Random isotopes in a harmonic body-centred tetragonal lattice: the zero-point energy

Atoms of mass 1 on the infinite body-centred tetragonal lattice (square layers, each site above the centre of a square) have one displacement x each. A site has 4 in-plane bonds and 8 interlayer bonds. A bond costs ½K(x_i − x_j)², with K = 4 (in-plane) and 1 (interlayer). Independently, with probability 1/2, each atom has its mass multiplied by 1/9.
Bound the quantum ground-state energy per atom, e, with ħ = 1.

Bounds and ranges, including those in percent, are rounded outwards (lower ends down, upper ends up). Gaps and other percentages come from the printed bounds.

Let ξ = 1 or 9 be the factor on an atom's inverse mass, so that ξ_k = ⟨ξᵏ⟩ = 5, 41, 365, 3281. With D the force-constant matrix in mass-weighted coordinates, e = ½ tr √D per atom. This is 2.40107 to 2.40113 if every ξ = 1, and 7.20322 to 7.20339 if every ξ = 9. It is jointly concave in the ξ's and, as a trace norm, jointly convex in their square roots. By Jensen's inequality, the uniform crystal with ξ = 5 gives e ≤ 5.3691, and that with ξ = 4 = ⟨√ξ⟩² gives e ≥ 4.8021. The latter is also the energy of two pure domains, up to rounding.

At most μ₀ = 1 mode per atom can have ω > 0. The moments μ_k = tr Dᵏ per atom are sums over closed walks on the atoms. Staying has the weight 24/m, and stepping along a bond −K/m. Using one atom j times brings a factor ξ_j:
μ₁ = 24ξ₁ = 120
μ₂ = 576ξ₂ + 72ξ₁² = 25416
μ₃ = 13824ξ₃ + 5184ξ₁ξ₂ − 192ξ₁³ = 6084480
μ₄ = 331776ξ₄ + 165888ξ₁ξ₃ + 83976ξ₂² − 10128ξ₁²ξ₂ + 4704ξ₁⁴ = 1525025112

Now 2e sums ω over the modes, and μ_k sums ω²ᵏ. By Hölder's inequality, e ≤ ½√(μ₀μ₁) ≤ 5.4773 and e ≥ ½√(μ₁³/μ₂) ≥ 4.1227. Polynomials that are nonnegative for ω ≥ 0 and have no odd power beyond ω, summed over the modes, do better:
(ω − 6)²(ω − 16)²(ω² + 44ω + 580) = ω⁶ − 680ω⁴ + 215440ω² − 2044416ω + 5345280 ≥ 0, so 4088832e ≤ 5345280μ₀ + 215440μ₁ − 680μ₂ + μ₃, or e ≤ 4.8913.
ω(ω − 9)²(ω − 16)²(769ω³ + 38450ω² + 681361ω + 4500000) = 769ω⁸ − 539042ω⁶ + 136188577ω⁴ − 18271298304ω² + 93312000000ω ≥ 0, so 186624000000e ≥ 18271298304μ₁ − 136188577μ₂ + 539042μ₃ − 769μ₄, or e ≥ 4.4915.

Such polynomials with n double roots need the moments up to μ_2n, and the best roots are Gauss nodes. The moments are exact, from an expansion in the fluctuations of ξ with the listed number of terms.
n | μ_2n/μ_(2n−1) | terms | e ≥ | e ≤ | gap/upper bound | seconds from n − 1 to n
2 | 251 | 1726 | 4.4915 | 4.8872 | 8.1% | 0.004
3 | 265 | 25286 | 4.7294 | 4.8307 | 2.1% | 0.03
4 | 276 | 342244 | 4.7884 | 4.8239 | 0.74% | 0.4
The moments haven't caught up with the lower bound from uniform crystals, and 4.8021 ≤ e ≤ 4.8239.

The random mixture lies at most 0.46% above two pure domains. At other probabilities, with n = 3 or the domains for the lower bound:
probability | μ₁ | μ₂ | e ≥ | e ≤ | excess over domains
0.1 | 43.2 | 5417.28 | 2.8812 (domains) | 2.9045 | at most 0.81%
0.25 | 72 | 12744 | 3.6016 (domains) | 3.6288 | at most 0.76%
0.75 | 168 | 38664 | 6.0026 (domains) | 6.0289 | at most 0.44%
0.9 | 196.8 | 46889.28 | 6.7230 (domains) | 6.7419 | at most 0.29%